Heat-bath dynamics of a binary source with two bits of memory

A doubly infinite stationary sequence of bits continues with a 1 after 00, 01, 10 and 11 with probabilities 2/3, 1/4, 1/3 and 1/4. At rate 1 each site is redrawn given all the others. Bound the generator's gap Δ in equilibrium.

All bounds are rounded outwards (lower ones down, upper ones up), and net rates are rounded down. The percentage width comes from the printed bounds, as does the percentage after “at least”, which is rounded down.

Minus the generator is H = Σhᵢ, with projectors hᵢ = 1 − (conditional average over site i). In each context, with a dot for that site, the odds of 0:1 are
1:9 in 00·00
4:9 in 00·01 10·00
4:3 in 00·10 00·11 01·00 11·00
16:3 in 01·01 10·10 10·11 11·01
4:1 in 01·10 01·11 11·10 11·11
16:9 in 10·01

Path coupling gives Δ ≥ κ if a one-site difference between two copies always heals faster, by κ, than it spreads. It spreads to a neighbour at the difference of that neighbour's two flip rates. The worst contexts, one for each net rate:
context | healing rate | spreading rates at offsets −2,−1,1,2 | net
0000·0001 | 1 | 27/130, 33/70, 33/70, 108/325 | −169/350
0000·0010 | 1 | 27/130, 33/70, 132/247, 36/133 | −46/95
1000·0001 | 1 | 108/325, 33/70, 33/70, 108/325 | −0.608
0100·0001 | 1 | 36/133, 132/247, 33/70, 108/325 | −0.609
0100·0010 | 1 | 36/133, 132/247, 132/247, 36/133 | −0.611
So it fails.

H² is H plus anticommutators, and only nearby ones can be negative. They obey {hᵢ,hⱼ} ≥ −c(hᵢ + hⱼ), with c the largest canonical correlation below 1 between the two sites, given the rest. The leading cases at each distance, one for each nonzero value:
context | joint weights | c²
00··00 | [[4,36], [36,27]] | 1188²/(40·63·40·63) = 1089/4900
00··01 | [[16,36], [144,27]] | 4752²/(52·171·160·63) = 2178/8645
00··10 | [[16,12], [36,9]] | 288²/(28·45·52·21) = 192/3185
01··01 | [[64,36], [48,9]] | 1152²/(100·57·112·45) = 768/16625
01··10 | [[64,12], [12,3]] | 48²/(76·15·76·15) = 16/9025
10··01 | [[64,144], [144,27]] | 19008²/(208·171·208·171) = 17424/61009
00·0·00 | [[4,36], [36,81]] | 972²/(40·117·40·117) = 729/16900
00·0·01 | [[16,36], [144,81]] | 3888²/(52·225·160·117) = 1458/21125
00·0·10 | [[16,12], [144,27]] | 1296²/(28·171·160·39) = 486/8645
01·0·01 | [[64,144], [48,27]] | 5184²/(208·75·112·171) = 3888/43225
01·0·10 | [[64,48], [48,9]] | 1728²/(112·57·112·57) = 1296/17689
10·0·01 | [[64,144], [144,81]] | 15552²/(208·225·208·225) = 11664/105625
So c ≤ 132/247 and 108/325 at distances 1 and 2: H² ≥ (1 − 2Σc)H has coefficient −0.733 and fails.

The transfer matrix on 00, 01, 10, 11 is [[4,8,0,0], [0,0,9,3], [8,4,0,0], [0,0,9,3]]/12. From x(x − 1)(12x² + 5x + 3) = 0 its top eigenvalue is 1, with left vector (3, 3, 3, 1) and right (1, 1, 1, 1). So P(000) = 1/10, P(001) = 1/5, P(010) = 9/40, P(011) = 3/40, P(100) = 1/5, P(101) = 1/10, P(110) = 3/40, P(111) = 1/40.

Upper bounds. A test function Σₓe^(ikx)uₓ gives Δ ≤ f/S, its Dirichlet form over its variance, per site. Below, [w] is 1 where the string w occurs and 0 elsewhere. For u = [0] at k = 2π/3, f sums probability × rate × |change|² over one direction of each move that contributes: 00(1→0)00 1/10 × 1/10 × 1; 00(1→0)01 1/20 × 4/13 × 1; 00(1→0)1 1/20 × 4/7 × 1; 10(1→0)00 1/20 × 4/13 × 1; 10(1→0)01 1/40 × 16/25 × 1; 10(1→0)1 1/40 × 16/19 × 1; 1(1→0)00 1/20 × 4/7 × 1; 1(1→0)01 1/40 × 16/19 × 1; 1(1→0)1 1/40 × 4/5 × 1. S is the Fourier sum of the covariances at all distances. The best few distinct bounds from each length of string, with k the best multiple of π/2 or π/3 for each u:
u | mean | covariance at distance 0, 1, … | k | S | f | Δ ≤
[0] | 3/5 | 6/25, −3/50, −7/200 | 2π/3 | 138/335 | 0.176 | 0.428
[00] | 3/10 | 21/100, 1/100, −17/300 | 2π/3 | 102/335 | 0.156 | 0.513
[01] | 3/10 | 21/100, −9/100, −3/200 | 2π/3 | 132/335 | 0.2256 | 0.573
[001] | 1/5 | 4/25, −1/25, −1/25 | 2π/3 | 103/335 | 0.200 | 0.651
[010] | 9/40 | 279/1600, −81/1600, 9/1600 | 2π/3 | 1557/5360 | 0.150 | 0.517
[1001] | 2/15 | 26/225, −4/225, −4/225, 2/75 | 2π/3 | 674/3015 | 0.1229 | 0.550
Optimizing u on 3, 4, 5, 7, 9 sites (4, 8, 16, 64, 256 parameters, 0.4 s) gives Δ ≤ 0.385, 0.3811, 0.3805, 0.3802, 0.3802 at k = 31π/48.

Lower bounds. Let εₘ be the least nonzero level of m consecutive terms with the worst fixed boundary. Terms more than 2 apart commute, so their products are ≥ 0, and ‖h‖ ≤ 1. Squaring the block and adding its translates, as Knabe did, then gives Δ ≥ (mεₘ − 2²)/(m − 2), which no length below makes positive. A semidefinite program also finds a γ for which H² − γH splits into positive m-term pieces and positive distant products, so Δ ≥ γ.
m | largest matrix | εₘ ≥ | that boundary | unknowns in the program | γ | seconds
3 | 8 | 0.4729 | 10…01 | 96 | 0.329 | 0.05
4 | 16 | 0.4618 | 01…01 | 448 | 0.361 | 0.1
5 | 32 | 0.4167 | 00…01 | 1920 | 0.3718 | 2
6 | 64 | 0.4128 | 10…01 | – | not run | 0.02
7 | 128 | 0.4124 | 00…00 | – | not run | 0.1
8 | 256 | 0.3977 | 00…01 | – | not run | 0.5

So 0.3718 ≤ Δ ≤ 0.3802, a width of 2.2% of the upper bound. The level ε₈ exceeds Δ by at least 4.6%.